Slowest relaxation of a stirred mixture of 5 species

N particles react by
2A ⇌ A + B, k = 1 forward, 1 back
2A ⇌ 2B, k = 1 forward, 1 back
A + E ⇌ B + E, k = 1 forward, 1 back
B + C ⇌ B + D, k = 3 forward, 1 back
B + E ⇌ 2C, k = 1 forward, 6 back
B + E ⇌ C + D, k = 1 forward, 2 back
2C ⇌ 2D, k = 9 forward, 1 back
C + E ⇌ D + E, k = 3 forward, 1 back
at rates k·nn′/N, or k·n(n − 1)/N for like reactants. Bound the master equation's least nonzero decay rate Δ, over all compositions, as N → ∞.

All bounds are rounded outwards (lower ones down, upper ones up). The percentage width comes from the printed bounds.

Write dp/dt = −Hp/N. Detailed balance holds at A:B:C:D:E = 2:2:1:3:3, so H is similar to a sum of positive terms hᵢⱼ, one for each pair of particles. It conserves n(C) + n(D) + 2n(E). Two particles: H = [[4,−1,−2], [−2,1,0], [−2,0,2]] on AA,AB,BB; H = [[1,−1,0,0,0], [−1,3,−12,−2,0], [0,−1,30,0,−2], [0,−1,0,2,0], [0,0,−18,0,2]] on AE,BE,CC,CD,DD; H = [[3,−1], [−3,1]] on BC,BD; H = [[3,−1], [−3,1]] on CE,DE; and H = 0 on any other pair. So a pair term has norm at most 31.636.

Upper bounds. The fractions obey a′ = −3a² + ab − ae + 2b² + be, b′ = 3a² − ab + ae − 2b² − 3be + 6c² + 2cd, c′ = −3bc + bd + 3be − 30c² − 2cd − 3ce + 2d² + de, d′ = 3bc − bd + be + 18c² − 2cd + 3ce − 2d² − de, e′ = −2be + 6c² + 2cd. Near an equilibrium, linear observables are eigenfunctions up to an error of order 1/√N, so each nonzero eigenvalue x of the linearized dynamics is at least Δ. Among the species present, its matrix is minus the Jacobian. For absent species it is instead minus the rate matrix of one such particle in that background, which counts as lost when a reaction leaves two of them. A search for equilibria with low x gave these examples. By composition A:B:C:D:E,
0:0:0:0:1 has [[1,−1,0,0,0], [−1,3,0,0,0], [0,0,3,−1,0], [0,0,−3,1,0], [0,0,0,0,0]], x²(x − 4)(x² − 4x + 2) = 0, so Δ ≤ 2 − √2 ≤ 0.5858.
1:1:0:0:0 has [[5,−5,0,0,0], [−5,5,0,0,0], [0,0,3,−1,0], [0,0,−3,1,0], [0,0,0,0,2]]/2, x²(x − 1)(x − 2)(x − 5) = 0, so Δ ≤ 1.
1:1:3:9:54 has [[59,−59,0,0,0], [−59,167,−54,−6,2], [0,−162,363,−85,−3], [0,−54,−255,97,−1], [0,108,−54,−6,2]]/68, x²(9826x³ − 99416x² + 246041x − 127558) = 0, so Δ ≤ 0.7056.
2:2:1:3:3 has [[13,−13,0,0,0], [−13,19,−18,−2,4], [0,−9,81,−15,−6], [0,−3,−45,19,−2], [0,6,−18,−2,4]]/11, x²(1331x³ − 16456x² + 48026x − 35568) = 0, so Δ ≤ 1.155.
1:1:1:3:6 has [[11,−11,0,0,0], [−11,23,−18,−2,2], [0,−18,87,−17,−3], [0,−6,−51,21,−1], [0,12,−18,−2,2]]/12, x²(54x³ − 648x² + 1737x − 1100) = 0, so Δ ≤ 0.9325.

Lower bounds. H² sums products of pair terms that coincide (≥ 0), share one particle (T) or are disjoint (R ≥ 0). If T + tR ≥ κH for n particles and some fixed t, averaging over the n-subsets of N particles gives T + tR(n − 3)/(N − 3) ≥ κH(N − 2)/(n − 2). For large N the left side is at most H², so Δ ≥ κ/(n − 2). For n = 3, κ is the least generalized eigenvalue away from the zero mode. On the worst classes of connected states on which H acts:
AAC,AAD,ABC,ABD,BBC,BBD: H = [[4,0,−1,0,−2,0], [0,4,0,−1,0,−2], [−2,0,4,−1,0,0], [0,−2,−3,2,0,0], [−2,0,0,0,8,−2], [0,−2,0,0,−6,4]], T = [[0,0,−3,1,−12,4], [0,0,3,−1,12,−4], [−6,2,6,−2,0,0], [6,−2,−6,2,0,0], [−12,4,0,0,48,−16], [12,−4,0,0,−48,16]], κ²(5κ³ − 30κ² − 34κ + 128) = 0, κ = −2.225
AAE,ABE,ACC,ACD,ADD,BBE,BCC,BCD,BDD: H = [[6,−2,0,0,0,−2,0,0,0], [−4,5,−12,−2,0,−2,0,0,0], [0,−1,30,0,−2,0,0,0,0], [0,−1,0,2,0,0,0,0,0], [0,0,−18,0,2,0,0,0,0], [−2,−1,0,0,0,8,−12,−2,0], [0,0,0,0,0,−2,36,−1,−2], [0,0,0,0,0,−2,−6,6,−2], [0,0,0,0,0,0,−18,−3,4]], T = [[22,−11,12,2,0,−12,24,4,0], [−22,20,−24,−4,0,−14,12,2,0], [2,−2,0,0,0,2,0,0,0], [2,−2,0,0,0,2,0,0,0], [0,0,0,0,0,0,0,0,0], [−12,−7,12,2,0,42,−120,−6,4], [4,1,0,0,0,−20,390,−30,−14], [4,1,0,0,0,−6,−180,30,0], [0,0,0,0,0,6,−126,0,10]], κ²(35κ⁶ − 776κ⁵ + 5094κ⁴ − 9399κ³ − 10458κ² + 25040κ + 7300) = 0, κ = −1.378
ACE,ADE,BCE,BDE,CCC,CCD,CDD,DDD: H = [[4,−1,−1,0,0,0,0,0], [−3,2,0,−1,0,0,0,0], [−1,0,9,−2,−36,−4,0,0], [0,−1,−6,5,0,−12,−4,0], [0,0,−1,0,90,0,−2,0], [0,0,−1,−1,0,34,0,−6], [0,0,0,−1,−54,0,6,0], [0,0,0,0,0,−18,0,6]], T = [[6,−2,−9,3,0,0,0,0], [−6,2,9,−3,0,0,0,0], [−9,3,86,−16,−2376,−128,56,24], [9,−3,−48,22,432,−48,−24,0], [0,0,−66,4,5400,0,−128,0], [0,0,−32,−4,0,320,0,−48], [0,0,42,−6,−3456,0,96,0], [0,0,18,0,0,−144,0,24]], κ(157κ⁶ − 12766κ⁵ + 222626κ⁴ − 1417400κ³ + 3664200κ² − 3626112κ + 1056768) = 0, κ = 0
That proves nothing.
For n = 4, t = 1, κ is the least generalized eigenvalue away from the zero mode. On the worst classes of connected states on which H acts:
AAAA,AAAB,AABB,ABBB,BBBB: H = [[24,−3,−2,0,0], [−12,15,−4,−6,0], [−12,−6,10,−3,−12], [0,−6,−2,9,0], [0,0,−2,0,12]], T + R = [[504,−90,−44,24,24], [−360,246,−48,−96,48], [−264,−72,136,−18,−192], [96,−96,−12,90,0], [24,12,−32,0,120]], 19κ⁴ − 1010κ³ + 18792κ² − 145512κ + 399056 = 0, κ = 7.104
the 8 states connected to AAAC: (3κ³ − 48κ² + 225κ − 320)(31κ⁴ − 1076κ³ + 12261κ² − 48160κ + 22976) = 0, κ = 0.5506
the 13 states connected to AAAE: κ = −0.1316
the 14 states connected to AACE: κ = 0.03988
the 14 states connected to AAEE: κ = 0.3019
the 8 states connected to ACEE: κ = 1.278
AEEE,BEEE,CCEE,CDEE,DDEE: H = [[3,−3,0,0,0], [−3,9,−12,−2,0], [0,−3,42,−2,−2], [0,−3,−12,10,−4], [0,0,−18,−6,6]], T + R = [[12,−24,24,4,0], [−24,60,−192,−4,8], [6,−48,864,−80,−24], [6,−6,−480,116,−24], [0,18,−216,−36,40]], 15κ⁴ − 540κ³ + 5328κ² − 16912κ + 7840 = 0, κ = 0.5554
That proves nothing.

Lower bounds on Δ as n grows. Knabe's version uses only the n-particle gap ε and the pair term's norm, and the other columns are κ/(n − 2):
n | largest matrix | gap ε of H ≥ | Knabe (ε − 31.636)/(n − 2) | t = 0 | t = 1 | t = 100 | seconds
3 | 9 | 0.6719 | none | fails (≈ −2.2) | fails (≈ −2.2) | fails (≈ −2.2) | 0.03
4 | 14 | 1.879 | none | fails (≈ −0.68) | fails (≈ −0.066) | 0.116 | 0.06
5 | 23 | 2.816 | none | fails (≈ −0.083) | 0.283 | 0.314 | 0.1
7 | 46 | 3.971 | none | 0.351 | 0.356 | 0.365 | 0.2
10 | 105 | 5.708 | none | 0.388 | 0.398 | 0.413 | 0.4
15 | 287 | 8.615 | none | 0.428 | 0.442 | 0.459 | 3

So 0.459 ≤ Δ ≤ 0.5858, a width of 22% of the upper bound. A worst state (uncertified) at n = 15, t = 100 has mean composition 5:1:<1:1:93%, against 0:0:0:0:100% for the best equilibrium above.